Delsarte–Yudin bounds for 116 particles on the sphere S³ with the Yukawa repulsion exp(−6r)/r

N = 116 classical particles lie on the unit sphere in ℝ⁴, and r is the chord between two. The energy E sums exp(−6r)/r over all 6670 pairs, and E₀ is its minimum.

Bounds are rounded outwards (lower ones down, upper ones up). Gaps come from the printed bounds, and shares of the gap are rounded so that they add up.

Write exp(−6r)/r as f(t), with t = x·y = 1 − r²/2. The zonal polynomials of S³ are P₁ = t, P₂ = (4t² − 1)/3, P₃ = 2t³ − t, P₄ = (16t⁴ − 12t² + 1)/5, P₅ = (16t⁵ − 16t³ + 3t)/3, P₆ = (64t⁶ − 80t⁴ + 24t² − 1)/7, … By the addition theorem, each structure factor S_k = 1 + (1/58) Σ_pairs P_k(t) is a sum of squares. For h = Σ c_k P_k,
E = 6728 c₀ − 58 h(1) + Σ_pairs (f − h) + 58 Σ_(k≥1) c_k S_k,
so E₀ ≥ 6728 c₀ − 58 h(1) if h ≤ f and c₁, c₂, … ≥ 0.

Where should h touch f? The uniform moments are ⟨t^j⟩ = 0, 1/4, 0, 1/8, 0, 5/64, 0, 7/128, 0, … If S₁ to S_m vanished, a particle's 115 partners would have Σ t^j = 116⟨t^j⟩ − 1 = −1, 28, −1, 27/2, −1, 129/16, −1, 171/32, −1, … up to j = m. Rule m, the Gauss or Radau quadrature for these sums, puts w partners at each root t of a polynomial. As f's derivatives are nonnegative, its Hermite interpolant there is an h ≤ f. Each has c_k ≥ 0, and proves E₀ ≥ 58 Σ w f. The last column is the rule's own 1 + Σ w P_(m+1)(t), which no real configuration can make negative. The table skips some m, and its entries are calculated from the unrounded t and w.
m | polynomial | t (w) | f(t) | lower bound | S_(m+1)
1 | 115t + 1 | −0.009 (115) | 0.0001401 | 0.9 | −37
2 | (t + 1)(38t − 9) | −1 (22.83), 9/38 (92.17) | 3.072×10⁻⁶, 0.0004885 | 2.6 | −41
3 | 37t² + t − 9 | −0.507 (56.94), 0.480 (58.06) | 1.725×10⁻⁵, 0.002156 | 7.3 | −21
4 | (t + 1)(54t² − 16t − 9) | −1 (8.08), −0.286 (63.54), 0.582 (43.38) | 3.072×10⁻⁶, 4.127×10⁻⁵, 0.004548 | 11.5 | −23
5 | 102t³ + 6t² − 49t − 1 | −0.713 (28.16), −0.020 (56.85), 0.675 (30) | 8.114×10⁻⁶, 0.0001326, 0.009808 | 17.5 | −14
7 | 344t⁴ + 40t³ − 243t² − 15t + 19 | −0.815 (15.28), −0.331 (40.34), 0.269 (41.39), 0.761 (17.99) | 5.689×10⁻⁶, 3.432×10⁻⁵, 0.0005834, 0.02296 | 25.44 | −9.1
9 | 976t⁵ + 240t⁴ − 880t³ − 144t² + 147t + 9 | −0.875 (8.78), −0.531 (26.67), −0.059 (36.66), 0.422 (29.77), 0.797 (13.12) | 4.651×10⁻⁶, 1.574×10⁻⁵, 0.0001108, 0.001465, 0.03438 | 28.951 | −4.3
10 | (t + 1)(2208t⁵ − 80t⁴ − 1840t³ + 48t² + 276t − 3) | −1 (1.07), −0.794 (13.04), −0.434 (27.73), 0.011 (33.85), 0.452 (26.94), 0.802 (12.37) | 3.072×10⁻⁶, 6.110×10⁻⁶, 2.278×10⁻⁵, 0.0001537, 0.001786, 0.03658 | 29.385 | −0.98
11 | 400t⁶ + 336t⁵ − 360t⁴ − 280t³ + 66t² + 42t − 1 | −0.954 (2.45), −0.757 (13.52), −0.410 (27.18), 0.023 (33.05), 0.456 (26.51), 0.803 (12.29) | 3.565×10⁻⁶, 6.946×10⁻⁶, 2.508×10⁻⁵, 0.0001630, 0.001833, 0.03681 | 29.424 | 8.6
At m = 12, the rule has a root outside (−1, 1). Rule 11 has S₁₃ = 5.2, S₁₄ = −6.5, S₁₅ = 0.10, S₁₆ = 1.4, S₁₇ = 0.50.

For an explicit h of degree 5, round the nodes to −0.7, −0.7, 0, 0, 0.7, 0.7 (doubled where h is tangent). Calculated unrounded and shown to 5 decimals, f's divided differences are
order 0: 0.00001, 0.00001, 0.00015, 0.00015, 0.01237, 0.01237
order 1: 0.00003, 0.0002, 0.00069, 0.01747, 0.11647
order 2: 0.00024, 0.00071, 0.02397, 0.14143
order 3: 0.00067, 0.01661, 0.16781
order 4: 0.01139, 0.108
order 5: 0.06901
h = 0.00001 + 0.00003(t + 0.7) + 0.00024(t + 0.7)² + 0.00067(t + 0.7)²t + 0.01139(t + 0.7)²t² + 0.06901(t + 0.7)²t²(t − 0.7)
= 0.00015 + 0.00069t − 0.01691t² − 0.0172t³ + 0.05969t⁴ + 0.06901t⁵
= 0.00338 + 0.01366 P₁ + 0.02089 P₂ + 0.0259 P₃ + 0.01865 P₄ + 0.01294 P₅.
Here f − h = (t + 0.7)²t²(t − 0.7)² f⁽⁶⁾(ξ)/720 ≥ 0, h(1) = 0.0954 and E₀ ≥ 17.

Rule 11 violates S₁₄ ≥ 0. Linear programs go further, with h ≤ f proved in interval arithmetic.
degree | k > 11 held at S_k ≈ 0 | nearest shells t (w) with w ≥ 0.01, uncertified | lower bound | next S_k ≤ −0.002 (k ≤ 32) | seconds
14 | 14 | 0.047 (29.94), 0.46 (25.92), 0.803 (12.23) | 29.453 | S₁₅ = −3.4 | 0.07
15 | 13, 14, 15 | 0.106 (20.65), 0.466 (24.95), 0.804 (12.15) | 29.482 | S₁₆ = −2.8 | 0.07
16 | 13, 14, 15, 16 | 0.208 (13.07), 0.478 (22.74), 0.805 (12) | 29.533 | S₁₇ = −2.1 | 0.08
17 | 13, 14, 15, 16, 17 | 0.279 (12.2), 0.491 (20.21), 0.805 (11.9) | 29.566 | S₁₈ = −1.0 | 0.1
32 | 13, 14, 15, 16, 17, 18, 21, 22, 25, 26, 27, 28 | 0.304 (12.37), 0.496 (18.99), 0.805 (11.87) | 29.576 | – | 0.2

The best of 1000 numerical descents has, numerically, 14 kinds of site, with t from −0.999 to 0.833. Its verified energy gives 29.576 ≤ E₀ ≤ 29.783. Relative to the upper bound, the gap is 97% at degree 1, 91% at 2, 75% at 3, 61% at 4, 41% at 5, 15% at 7, 2.8% at 9, 1.3% at 10, 1.2% at 11, 1.1% at 14, 1.0% at 15, 0.84% at 16, 0.73% at 17 and 0.70% at 32.

Of the remaining gap of 0.207, Σ (f − h) supplies 31.3% (all shares are uncertified, and from unrounded values). Here the trial's pairs are assigned to the relaxed optimum's nearest shell in t, for the first 7 of 12:
r | partners, relaxed | partners, trial | share of gap
0.624 | 11.9 | 11.79 | 26.5%
1.004 | 19.0 | 19.14 | 4.4%
1.180 | 12.4 | 12.07 | 0.3%
1.417 | 27.2 | 27.72 | 0.1%
1.501 | 1.86 | 1 | under 0.1%
1.620 | 11.5 | 12.31 | under 0.1%
1.734 | 17.9 | 18.14 | under 0.1%
The S_k supply 68.7%, with 21.4% from those that the next table leaves out. Forbidding P_k at degree 32 adds the last column to the relative gap. A 0 means zero within the solvers' tolerance.
k | c_k | relaxed S_k | trial S_k | share of gap | loss
1 | 0.0254 | 0 | 0.00032 | 0.2% | 99%
2 | 0.0445 | 0 | 0.0018 | 2.3% | 93%
8 | 0.0167 | 0 | 0.018 | 8.5% | 13%
9 | 0.00745 | 0 | 0.071 | 14.8% | 5.5%
10 | 0.00208 | 0 | 0.25 | 14.8% | 0.79%
11 | 0 | 1.2 | 0.68 | 0% | 0
12 | 0 | 8.0 | 7.9 | 0% | 0
13 | 0.000765 | 0 | 0.15 | 3.3% | 0.072%
14 | 0.00136 | 0 | 0.088 | 3.4% | 0.37%

No slack term can exceed the gap, so a ground state has every r ≥ 0.33 (by interval bounds on the last f − h; the trial's least is 0.577) and S₁ ≤ 0.207/(58c₁) ≤ 0.15, or |Σx| ≤ 4.2.